Ground state of a quantum graph with one independent loop and three Dirichlet ends

The wires are AB, AC, AI, DE, DG, FI, EO, IO of length 1; CD, EF, FH, CO of length 3. On each, the Hamiltonian is −d²/dx². At an end marked O, ψ = 0. At the vertices A to I, ψ is continuous and its outgoing slopes add up to zero. Bound the lowest level λ₁.

Bounds are rounded outwards (lower ones down, upper ones up), and the tabulated energies are rounded up. Gaps come from the printed bounds.

The total length is 20, and cutting AB, DG or FH would isolate a part from O, so rearrangement onto an interval with one free end gives λ₁ ≥ π²/1600 ≥ 0.00616.

The torsion function w solves −w″ = 1. Its vertex values, named after the vertices, obey Σ(own − neighbour's)/ℓ = Σℓ/2, summed over a vertex's wires, of lengths ℓ:

6A − 2B − 2C − 2I = 3
−2A + 2B = 1
−6A + 10C − 2D = 21
−2C + 14D − 6E − 6G = 15
−6D + 14E − 2F = 15
−2E + 10F − 2H − 6I = 21
−2D + 2G = 1
−2F + 2H = 9
−2A − 2F + 6I = 3

So (A, B, C, D, E, F, G, H, I) = (2053, 2160, 2103, 2109, 1469, 2351, 2216, 3314, 1575)/214.

wire | ℓ | w, with x from the first end | maximum | ∫w | ∫w²
AB | 1 | 2053/214 + x − x²/2 | 10.09 at B | 9.9268 | 98.6
AC | 1 | 2053/214 + 157x/214 − x²/2 | 9.863 at x = 157/214 | 9.7936 | 95.9
AI | 1 | 2053/214 − 371x/214 − x²/2 | 9.593 at A | 8.5600 | 73.7
CD | 3 | 2103/214 + 323x/214 − x²/2 | 10.97 at x = 323/214 | 31.7734 | 336.9
DE | 1 | 2109/214 − 533x/214 − x²/2 | 9.855 at D | 8.4431 | 72.0
DG | 1 | 2109/214 + x − x²/2 | 10.36 at G | 10.1885 | 103.8
EF | 3 | 1469/214 + 615x/214 − x²/2 | 10.99 at x = 615/214 | 29.0257 | 285.4
FH | 3 | 2351/214 + 3x − x²/2 | 15.486 at H | 41.9579 | 592.2
FI | 1 | 2351/214 − 669x/214 − x²/2 | 10.99 at F | 9.2562 | 86.8
CO | 3 | 2103/214 − 190x/107 − x²/2 | 9.827 at C | 16.9907 | 120.7
EO | 1 | 1469/214 − 681x/107 − x²/2 | 6.864 at E | 3.5156 | 16.3
IO | 1 | 1575/214 − 734x/107 − x²/2 | 7.360 at I | 3.7632 | 18.7

For a positive function, the least value of −w″/w is a lower bound (Barta), so λ₁ ≥ 1/max w ≥ 0.06457. As a trial state, w gives λ₁ ≤ ∫w/∫w² ≈ 183.19/1901.0, at most 0.09637.

Grounding one more vertex (ψ = 0 there) gives a lowest level of at most λ₂. The new torsion function peaks at 11.69 for A, 227/17 for B, 517/41 for C, 131/10 for D, 12.53 for E, 8.088 for F, 14.05 for G, 9.768 for H and 19/2 for I. With F grounded it has A = 1515/269, B = 3299/538, C = 3705/538, D = 1893/269, E = 2199/538, G = 4055/538, H = 9/2, I = 1279/538 and peaks on CD, so Barta gives λ₂ ≥ 0.123.

The energy of w is 183.19/1901.0 ≈ 0.09637, and its variance is 20/1901.0 − 0.09637² ≈ 0.001234. Temple's bound is 0.09637 − 0.001234/(0.123 − 0.09637), so λ₁ ≥ 0.05003, no better than Barta's 0.06457. Each further step solves −v″ = w and replaces w by v. The table gives its energy and variance, and Temple's bound both with λ₂ ≥ 0.123 and with λ₂ ≥ 0.19, which an exact count of levels proves.

step | upper | variance | lower, with 0.123 | with 0.19 | smaller gap/upper | time so far
1 | 0.096369 | 0.001234 | 0.05003 | 0.08318 | 14% | <1 ms
2 | 0.094008 | 6.23×10⁻⁵ | 0.09185 | 0.09335 | 0.70% | 2 ms
3 | 0.093546 | 1.41×10⁻⁵ | 0.09306 | 0.09339 | 0.17% | 4 ms
4 | 0.093436 | 3.4×10⁻⁶ | 0.093320 | 0.093400 | 0.039% | 6 ms